Proving Temple's hypothesis for ¹Σg⁺, ³Σu⁺ and ¹Σu⁺ in Li₂⁴⁺ beside a charge −1/2 (line, R = 0.6 bohr)

Two electrons move in the continuum around fixed point charges: Li(1), X and Li(2) lie on a line in that order, with spacing R, where R = 0.6. In atomic units Ĥ = h₁ + h₂ + 1/r₁₂, with h = −∇²/2 − 3/r_Li(1) + (1/2)/r_X − 3/r_Li(2). Energies omit the Coulomb energy among the centres, −2·(3/2)/0.6 + 9/1.2 = 2.5. The point group is D∞h, of whose rotations about the z axis only multiples of 45° are used to sort the states. In each of the sectors ¹Σg⁺ (totally symmetric), ³Σu⁺ (transforming like z) and ¹Σu⁺, the levels are E₀ ≤ E₁ ≤ …, with each multiplet counted once. How much repulsion must a bound on E₁ keep for Temple's inequality to bound E₀?

Bounds are rounded outwards (lower ones and ρ down, upper ones up). Gaps and widths come from the printed numbers, and the gaps are rounded up.

For a normalized ψ of K symmetrized correlated Gaussians, λ = ⟨Ĥ⟩ is an upper bound and r = (Ĥ − λ)ψ is the residual. If λ < ρ ≤ E₁, then (Ĥ − E₀)(Ĥ − ρ) ≥ 0, which gives Temple's E₀ ≥ λ − ‖r‖²/(ρ − λ). Even with half its kinetic energy, h is certified to stay above −11.5. So with T the electrons' kinetic energy and any s > 0, Ĥ + c ≥ (T + s)/2 for c = 23 + s/2. Dividing the product by Ĥ + c discounts the residual's short wavelengths, and gives the weighted bound E₀ ≥ λ − μ(ρ + c)/(ρ − λ) for a certified μ ≥ 2⟨r|(T + s)⁻¹|r⟩. Both norms are rounded up far enough to cover the rounding of λ.

The states of h below −0.78 are counted by the eigenvalues above 1 of its Birman–Schwinger kernel. Expanding that in 1950 Sturmians, with a bound on the rest, shows that eigenvalue number 30 is at most 0.969, so there are only 29: 5×σg + 4×σu + 4×πu + 2×πg + 2×δg + δu + φu. Gaussian orbitals |i⟩ approximate those, and 2×σg + πg + σu + πu more, marked °, allow for correlation. Bounds on their residuals prove h ≥ Σ eᵢ|i⟩⟨i| − 0.78(1 − P), where P projects on all 36. These are the main ones used below, with their radius about the centre of |charge|, their mean inverse distance from each kind of centre (which shows where they sit) and their e:

orbital | √⟨r²⟩ | ⟨1/r_Li(1)⟩ | ⟨1/r_X⟩ | e
1σg | 0.764 | 1.90 | 1.71 | −6.640
1σu | 0.866 | 2.00 | 1.39 | −5.599
2σg | 1.91 | 0.71 | 0.71 | −2.325
2σu | 2.2 | 0.67 | 0.58 | −1.938
3σu | 4.2 | 0.35 | 0.33 | −1.029
7σg° | 1.9 | 1.71 | 1.34 | −0.345
5σu° | 2.1 | 1.68 | 1.07 | −0.136

Without repulsion a configuration has its bare energy, the sum of its e. A state with an electron outside P is only known to lie above −6.640 − 0.78 = −7.420, a ceiling on every bound from these orbitals. Bazley's projection restores part of the repulsion: by Cauchy–Schwarz, 1/r₁₂ is at least the operator that is (Q r₁₂ Q)⁻¹ on a set Q of configurations and 0 elsewhere, so that replacement lowers every level. A bound is set either by an eigenvalue of the matrix inside Q or by something left outside. Q starts from the lowest two configurations. Each later step adds the lowest one outside if that holds the bound down, and otherwise the one that gains most at that step. The first few give a certificate: with their bare energies D on a diagonal and a rounded matrix M ≥ Q r₁₂ Q, completing squares in D + M⁻¹ − x leaves as many negative ones as there are eigenvalues below x. That is done with the exact M⁻¹ and shown rounded, without terms under 0.0005, and rounding M and x can leave it a little below the table's row for the same configurations. The conclusions use each table's last row, and not these short certificates. Each table also shows how far below λ the two bounds on E₀ fall with that ρ, rounded up.

¹Σg⁺ has 7·8/2 (σg⊗σg) + 5·6/2 (σu⊗σu) + 5·6/2 (πu⊗πu) + 3·4/2 (πg⊗πg) + 2·3/2 (δg⊗δg) + 1·2/2 (δu⊗δu) + 1·2/2 (φu⊗φu) = 69 configurations. With K = 128 (11 s), λ = −12.0570067, ‖r‖² = 0.516, s = 5, c = 25.5 and μ = 4.18×10⁻⁶.

added to Q | its bare energy | ρ set by | ρ | ρ − λ | Temple gap | weighted gap
nothing |  | (1σu)² | −11.198 | 0.8590067 | 0.601 | 0.0000696
(1σg)² | −6.640 − 6.640 = −13.280 | (1σu)² | −11.198 | 0.8590067 | 0.601 | 0.0000696
(1σu)² | −5.599 − 5.599 = −11.198 | Q's matrix | −10.120 | 1.9370067 | 0.267 | 0.0000332
1σu 2σu | −5.599 − 1.938 = −7.537 | Q's matrix | −10.097 | 1.9600067 | 0.264 | 0.0000329
1σu 5σu° | −5.599 − 0.136 = −5.735 | Q's matrix | −10.075 | 1.9820067 | 0.261 | 0.0000326
1σg 7σg° | −6.640 − 0.345 = −6.985 | Q's matrix | −10.058 | 1.9990067 | 0.259 | 0.0000323
1σu 3σu | −5.599 − 1.029 = −6.628 | Q's matrix | −10.039 | 2.0180067 | 0.256 | 0.0000321
all 69 |  | Q's matrix | −9.940 | 2.1170067 | 0.244 | 0.0000308

Dropping the repulsion already gives ρ > λ. For the first three, with x = −10.098:

rows of M | rows of M⁻¹, to four decimals | diagonal of D + M⁻¹ − x
0.980  −0.326  −0.009 | 1.1368  0.3488  0.0401 | −2.0452
−0.326  1.088  −0.221 | 0.3488  1.0454  0.1075 | −0.0546
−0.009  −0.221  2.179 | 0.0401  0.1075  0.4700 | 3.0310

The quadratic form is about 3.031(v₃ + 0.013v₁ + 0.035v₂)² − 2.046(v₁ − 0.170v₂)² + 0.0006v₂². Outside Q nothing is below 1σg 2σg at −8.965, so E₁ ≥ −10.098, against the table's −10.097.

³Σu⁺ has 7·5 (σg⊗σu) + 5·3 (πu⊗πg) + 2·1 (δg⊗δu) = 52 configurations. With K = 128 (10 s), λ = −11.4369347, ‖r‖² = 0.483, s = 5, c = 25.5 and μ = 2.35×10⁻⁶.

added to Q | its bare energy | ρ set by | ρ | ρ − λ | Temple gap | weighted gap
nothing |  | 1σg 2σu | −8.578 | 2.8589347 | 0.169 | 0.0000140
1σg 1σu | −6.640 − 5.599 = −12.239 | 1σg 2σu | −8.578 | 2.8589347 | 0.169 | 0.0000140
1σg 2σu | −6.640 − 1.938 = −8.578 | Q's matrix | −8.116 | 3.3209347 | 0.146 | 0.0000124
1σg 3σu | −6.640 − 1.029 = −7.669 | Q's matrix | −8.105 | 3.3319347 | 0.145 | 0.0000123
1σg 5σu° | −6.640 − 0.136 = −6.776 | Q's matrix | −8.090 | 3.3469347 | 0.145 | 0.0000123
1σu 7σg° | −5.599 − 0.345 = −5.944 | Q's matrix | −8.087 | 3.3499347 | 0.145 | 0.0000123
1σu 2σg | −5.599 − 2.325 = −7.924 | Q's matrix | −8.085 | 3.3519347 | 0.145 | 0.0000123
all 52 |  | Q's matrix | −8.076 | 3.3609347 | 0.144 | 0.0000122

Dropping the repulsion already gives ρ > λ. For the first three, with x = −8.106:

rows of M | rows of M⁻¹, to four decimals | diagonal of D + M⁻¹ − x
1.366  −0.158  −0.070 | 0.7399  0.0587  0.0209 | −3.3931
−0.158  2.184  −0.537 | 0.0587  0.4782  0.0655 | 0.0062
−0.070  −0.537  3.982 | 0.0209  0.0655  0.2603 | 0.6973

The quadratic form is about −3.393(v₁ − 0.017v₂ − 0.006v₃)² + 0.697(v₃ + 0.094v₂)² + 0.0010v₂². Outside Q nothing is below 1σu 2σg at −7.924, so E₁ ≥ −8.106, against the table's −8.105.

¹Σu⁺ has 7·5 (σg⊗σu) + 5·3 (πu⊗πg) + 2·1 (δg⊗δu) = 52 configurations. With K = 256 (45 s), λ = −10.47174301, ‖r‖² = 0.311, s = 5, c = 25.5 and μ = 1.37×10⁻⁶.

added to Q | its bare energy | ρ set by | ρ | ρ − λ | Temple gap | weighted gap
nothing |  | 1σg 2σu | −8.578 | 1.89374301 | 0.165 | 0.00001225
1σg 1σu | −6.640 − 5.599 = −12.239 | 1σg 2σu | −8.578 | 1.89374301 | 0.165 | 0.00001225
1σg 2σu | −6.640 − 1.938 = −8.578 | Q's matrix | −8.104 | 2.36774301 | 0.132 | 0.00001007
1σg 5σu° | −6.640 − 0.136 = −6.776 | Q's matrix | −8.091 | 2.38074301 | 0.131 | 0.00001002
1σg 3σu | −6.640 − 1.029 = −7.669 | Q's matrix | −8.073 | 2.39874301 | 0.130 | 0.00000996
1σu 7σg° | −5.599 − 0.345 = −5.944 | Q's matrix | −8.068 | 2.40374301 | 0.130 | 0.00000994
1σu 2σg | −5.599 − 2.325 = −7.924 | Q's matrix | −8.063 | 2.40874301 | 0.130 | 0.00000992
all 52 |  | Q's matrix | −8.053 | 2.41874301 | 0.129 | 0.00000989

Dropping the repulsion already gives ρ > λ. For the first three, with x = −8.092:

rows of M | rows of M⁻¹, to four decimals | diagonal of D + M⁻¹ − x
0.714  −0.171  −0.121 | 1.4541  0.1337  0.1271 | −2.6929
−0.171  2.172  −0.329 | 0.1337  0.4864  0.1018 | 0.0004
−0.121  −0.329  1.731 | 0.1271  0.1018  0.6059 | 1.9219

The quadratic form is about −2.693(v₁ − 0.050v₂ − 0.047v₃)² + 1.928(v₃ + 0.056v₂)² + 0.0009v₂². Outside Q nothing is below 1σu 2σg at −7.924, so E₁ ≥ −8.092, against the table's −8.091.

Below, E₀ is enclosed by λ and the smallest gap. Separate Ritz calculations bound E₁ from above. The width of E₀'s enclosure is given relative to the ionization energy (the ion's ground energy, from a separate trial function, less this level's upper bound: −6.638 + 12.057 = 5.419 for ¹Σg⁺, −6.638 + 11.436 = 4.798 for ³Σu⁺, −6.638 + 10.471 = 3.833 for ¹Σu⁺).

sector | leading configurations of E₀ → E₁ (uncertified) | E₀ | width | E₁ | E₁ − E₀
¹Σg⁺ | (1σg)² (94%) → (1σu)² (91%) | [−12.0570375, −12.0570067] | 0.00057% | [−9.94, −9.817] | [2.117, 2.241]
³Σu⁺ | 1σg 1σu (over 99%) → 1σg 2σu (96%) | [−11.4369469, −11.4369347] | 0.00025% | [−8.076, −8.062] | [3.360, 3.375]
¹Σu⁺ | 1σg 1σu (97%) → 1σg 2σu (91%) | [−10.47175290, −10.47174301] | 0.00026% | [−8.053, −8.025] | [2.418, 2.447]

The second Ritz value of ψ's Gaussians, −9.814 in ¹Σg⁺, −7.999 in ³Σu⁺ and −8.001 in ¹Σu⁺, is above E₁ and would be a false ρ. The lowest triplet is ³Σu⁺, as the same methods give ³Πu ≥ −8.717, ³Σg⁺ ≥ −8.406, ³Πg ≥ −7.869 and at least −7.699 in every other sector.